12 repelling beads joined by 14 springs

Classical beads a to l move in a plane. Each of the springs ab, ag, bc, bl, cd, de, ef, ek, fg, gh, hi, ij, jk, jl has the energy r²/2, and each of the 66 pairs of beads adds −ln r, r being their distance. Springs can cross. Enclose the lowest energy E₀.

Bounds are rounded outwards (lower ones down, upper ones up), the best c down, and energies in other dimensions up. Unless stated otherwise, gaps come from the printed bounds, and shares of the gap are rounded so that they add up.

For any w > 0, −ln r ≥ m(w) − wr²/2 with m = (1 + ln w)/2, and equality at w = 1/r². Giving each pair a weight w leaves Σ m(w) plus a quadratic form in the positions, with the matrix Ω = L − L(w), where L is the springs' graph Laplacian and L(w) that of the weights. So Ω ⪰ 0 proves E₀ ≥ Σ m(w).

Equal weights. The degrees are 2, 3, 2, 2, 3, 2, 3, 2, 2, 3, 2, 2, and det(λ − L) = λ(λ − 2)(λ² − 4λ + 2)(λ² − 6λ + 6)(λ³ − 8λ² + 18λ − 10)². Its lowest nonzero root, 0.5858, must cover the eigenvalue 12w of L(w), so w = 0.04881 (rounded down) and E₀ ≥ −66.66.

Paths. There are 14, 20, 26, 6 pairs at graph distances D = 1, 2, 3, 4. Try w = c/D². By Cauchy–Schwarz a pair's r² is at most D times the sum of r² along a shortest path, so it loads each spring there by c/D, shared equally among such paths. The loads, divided by c, are
ab ag bl ef ek fg jk jl: 1 + 3/2 + 6/3 + 2/4 = 5
bc de gh ij: 1 + 3/2 + 5/3 + 2/4 = 4.6667
cd hi: 1 + 2/2 + 5/3 = 3.6667
Loads up to 1 keep Ω ⪰ 0, so c ≈ 0.2000. The unrounded c gives m ≈ −0.3047, −0.9979, −1.4033, −1.6910 and E₀ ≥ −70.86. Testing Ω directly allows c = 0.286, for −59.06.

Free weights. E is convex in the Gram matrix of the beads, so its minimum in 11 dimensions is easy to find, and its unrounded distances give the best w, here rounded down.
pairs | D | r | w | m | r in 2D
ab ag bl ef ek fg jk jl | 1 | 2.218 | 0.203 | −0.2973 | 1.80–2.74
bc de gh ij | 1 | 2.222 | 0.202 | −0.2997 | 2.14–2.35
cd hi | 1 | 1.854 | 0.291 | −0.1172 | 1.76
ac ah cl df dk fh ik il | 2 | 3.856 | 0.0672 | −0.8500 | 3.18–4.37
af al fk kl | 2 | 3.353 | 0.0889 | −0.7101 | 2.85–3.14
bd ce gi hj | 2 | 3.495 | 0.0818 | −0.7517 | 3.19–3.52
bg bj eg ej | 2 | 3.978 | 0.0632 | −0.8807 | 2.67–4.78
ad ai cf ck dl fi hk hl | 3 | 4.592 | 0.0474 | −1.0246 | 3.06–5.32
ae aj bf bk el fj gk gl | 3 | 4.252 | 0.0553 | −0.9475 | 1.97–5.09
be gj | 3 | 3.925 | 0.0648 | −0.8682 | 3.56
bh bi cg cj dg dj eh ei | 3 | 5.282 | 0.0358 | −1.1649 | 4.95–6.10
ak fl | 4 | 4.741 | 0.0444 | −1.0573 | 1.36–5.83
ch ci dh di | 4 | 6.907 | 0.0209 | −1.4340 | 7.10–7.59
Ω has the diagonal 1.032, 1.937, 1.083, 1.083, 1.937, 1.032, 1.937, 1.083, 1.083, 1.937, 1.032, 1.032, and exact elimination finds only the positive pivots 1.03, 1.32, 0.657, 0.436, 0.855, 0.532, 0.379, 0.161, 0.007, 0.02, 0.001. So E₀ ≥ −54.67. Weights of 14 digits (<0.01 s) give −54.64, and with the best of 150 descents in 2D,
−54.64 ≤ E₀ ≤ −51.58.

Relative to the spring energy, which the virial theorem fixes at 33, the gap is 46% with equal weights, 58% with paths, 23% with the best c and 9.3% with free weights. The relaxed optimum spans 3 dimensions (numerically), with Σx² = 54.1, 20.7, 20.7 along its principal axes. The trial has Σx² = 65.7, 32.4. Of the gap, from unrounded values, 3.0% is the quadratic form Ω, and the tangents lose 97.0%, led by the rows of ae (33.9%), ak (27.5%) and ad (11.1%). The best energies found in 1D (−28.10) and in 3D (−54.63) obey the same bound.